A Delsarte–Yudin test of the axes through the tensor product of simplices with 4 and 5 vertices as a ground state of 1/(r² + 1) on ℝP¹¹

N = 20 undirected axes in ℝ¹² act as classical particles. Two at an angle θ have the distance r = sin θ. The energy E sums 1/(r² + 1) over all 190 pairs, and E₀ is its minimum. The candidate is the axes through the tensor products of unit vectors to the vertices of regular simplices of 4 and 5 points.

Bounds are rounded outwards (lower ones down, upper ones up). Unlike other decimals, differences from a bound (also as percentages) use its printed value.

Inner products multiply. Changing a factor contributes −1/3 and −1/4 respectively, in 3 and 4 ways. For axes these inner products are squared.

With t = cos²θ, a pair has f(t) = 1/(2 − t). The zonal polynomials of ℝP¹¹ are P₁ = (12t − 1)/11, P₂ = (224t² − 84t + 3)/143, P₃ = (384t³ − 288t² + 48t − 1)/143, P₄ = (12672t⁴ − 14784t³ + 5040t² − 504t + 7)/2431, P₅ = (512512t⁵ − 823680t⁴ + 443520t³ − 92400t² + 6300t − 63)/46189, … Decimals are calculated from unrounded values, and then rounded.
t | partners n | f | P₁ | P₂ | P₃ | P₄ | P₅
1/144 | 12 | 144/287 | −1/12 | 11/648 | −37/7776 | 9757/6345216 | −0.00051006
1/16 | 4 | 16/31 | −1/44 | −1/104 | 31/4576 | −383/113152 | 0.0014292
1/9 | 3 | 9/17 | 1/33 | −289/11583 | 317/34749 | −3737/1772199 | −0.00026431
So E/N = ½ Σ n f = 1463131/302498. The candidate's structure factors S_k = 1 + Σ n P_k are S₁ = 0, S₂ = 4210/3861, S₃ = 23105/23166, S₄ = 0.99859, S₅ = 0.99880, so it's a 1-design. Any configuration's S_k are sums of squares, and for h = Σ c_k P_k,
2E/N = 20c₀ − h(1) + Σ n (f − h) + Σ_(k≥1) c_k S_k.
A bound needs h ≤ f and c₁, c₂, … ≥ 0.

Interpolating f at its own 1/144, 1/144, 1/16, 1/16, 1/9, 1/9 gives Newton coefficients 144/287, 20736/82369, 0.129933, 0.0670622, 0.03550352, 0.01879598, and h = 0.5234996 + 0.2837924 P₁ + 0.1227018 P₂ + 0.04373547 P₃ + 0.01170462 P₄ + 0.001693946 P₅. It proves E₀/N ≥ 4.74143, and misses the candidate by (c₂S₂ + c₃S₃ + c₄S₄ + c₅S₅)/2 ≈ 0.0954.

With S₁ = 0 the 19 partners have the mean t = 2/57, so Jensen's inequality suggests a tangent there. At t = 2/57, f = 57/112 and f′ = 3249/12544, so the tangent is h = 26163/50176 + (11913/50176) P₁. The slack f − h = (3249/12544)(t − 2/57)²/(2 − t) is nonnegative on [0, 1). Hence E₀/N ≥ (20c₀ − h(1))/2 = (20 × 26163/50176 − 9519/12544)/2, and
4.83482 ≤ E₀/N ≤ 4.83683.

These bounds differ by 0.00201, which is 1.5% of the 0.136 saved over random positions. Of the slack, 30.8% comes from t = 1/144, 10.0% from t = 1/16 and 59.2% from t = 1/9. The candidate is not a ground state: numerical descent reaches a verified E/N ≤ 4.83504, which is below the candidate's E/N by 0.00179, or 89% of the gap. So 4.83482 ≤ E₀/N ≤ 4.83504.